Saturation field of competing exchange on the stacked ruby lattice, J = (1, 0.6, −1)

Spins 1/2 sit on the infinite stacked ruby lattice (identical layers directly above each other). Its 3D cell has six sites (A1 to A6), and A4(0,1,0) is A4 shifted by (0,1,0) cells. Each cell's 18 bonds form three symmetry classes:
class 1, J₁ = 1: A1–A3, A1–A6, A2–A4, A2–A5, A3–A6, A4–A5 (in a layer, making triangles)
class 2, J₂ = 0.6: A1–A2, A1–A4(0,1,0), A2–A3(−1,0,0), A3–A5(0,1,0), A4–A6(−1,0,0), A5–A6 (in a layer, making hexagons)
class 3, J₃ = −1: A1–A1(0,0,1), A2–A2(0,0,1), A3–A3(0,0,1), A4–A4(0,0,1), A5–A5(0,0,1), A6–A6(0,0,1) (between layers, making chains)
H = Σ J Sᵢ·Sⱼ − h Σ Sᶻᵢ counts each bond once, with ħ = 1. Bound h*, the least h at which the fully polarized state is a ground state.

Bounds are rounded outwards (lower ones down, upper ones up), and a tiny safety margin can shift even round values. Gaps come from the printed bounds.

Let p₁, p₂, p₃ average the singlet projector Π = 1/4 − S·S by class, and n average ν = 1/2 − Sᶻ. A cell's energy exceeds the polarized state's by −6p₁ − 3.6 p₂ + 6p₃ + 6hn. Since 0 ≤ Πᵢⱼ ≤ νᵢ + νⱼ, and the antiferromagnetic couplings sum to 3.2 at A1, h* ≤ 3.2.

Give a magnon, or one flipped spin, the amplitudes u = −2, 3, −2, −2, −2, 3 on A1, A2, A3, A4, A5, A6, changing sign with each step along the second axis. A bond's Π is then (Δu)²/2, and by class Σ(Δu)² is 4 × 5² = 100, 2 × 4² + 4 × 5² = 132 and 0. So h* ≥ (100 + 0.6 × 132)/(2 × 34) = 224/85 > 2.635.

This optimized state lies below the polarized one for h under its entry, by interval arithmetic.
state | h* ≥
one magnon, with Bloch phases (120°, −120°, 0°) per cell | 2.699
A search for compact bound states of two, three or four magnons found none that beats one magnon.

Spread the coefficients of −6p₁ − 3.6 p₂ + 6p₃ + 6hn over a cluster to make an operator W, perhaps with added terms whose weights cancel over equivalent places. If W ≥ 0, then summing its symmetry copies shows that no state lies below the polarized one, so h* ≤ h. Here is one of 11 clusters tried with tuned weights, the best trade-off of bound and simplicity in its size range:
I, A1 with four of its six neighbours and two further sites: A1, A3, A6, A1(0,0,1), A1(0,0,−1), A5, A5(0,1,0)
The table has the best h at which a search by Newton's method certified each, to 0.001, with the number of free weights in brackets.
cluster | sites | equal weights | tuned weights | added pair terms | added three-site terms | gap relative to 2.699 | seconds
I | 7 | 4.841 | 2.701 (4) | 2.701 (6) | 2.701 (7) | 0.074% | 1

At h = 2.71, number the sites of I from 1 to 7 and share out these weights evenly:
Π, class 1, total −6: −4 over 1–2, 1–3; −2 over 2–3
Π, class 2, total −3.6: −3.6 over 2–7, 3–6
Π, class 3, total 6: 6 over 1–4, 1–5
ν, total 16.26: 3 over 1; 9.66 over 2, 3; 0 over 4, 5; 3.6 over 6, 7
With 1 to 6 flipped spins, W's lowest levels are 0.0037, 0.16, 0.46, 1.1, 2.0, 7.4, and no other sector of flipped spins goes below the least of them. Interval Cholesky factorization proves W ≥ 0.0037 outside the polarized state, where it vanishes, so h* ≤ 2.71. The table's 2.701 comes from a separate certificate at that h, with the weights tuned to seven decimals.

The best upper bound is the table's entry for I with tuned weights, whose certificate isn't printed. So 2.699 ≤ h* ≤ 2.701. The two sides are only 0.002 apart.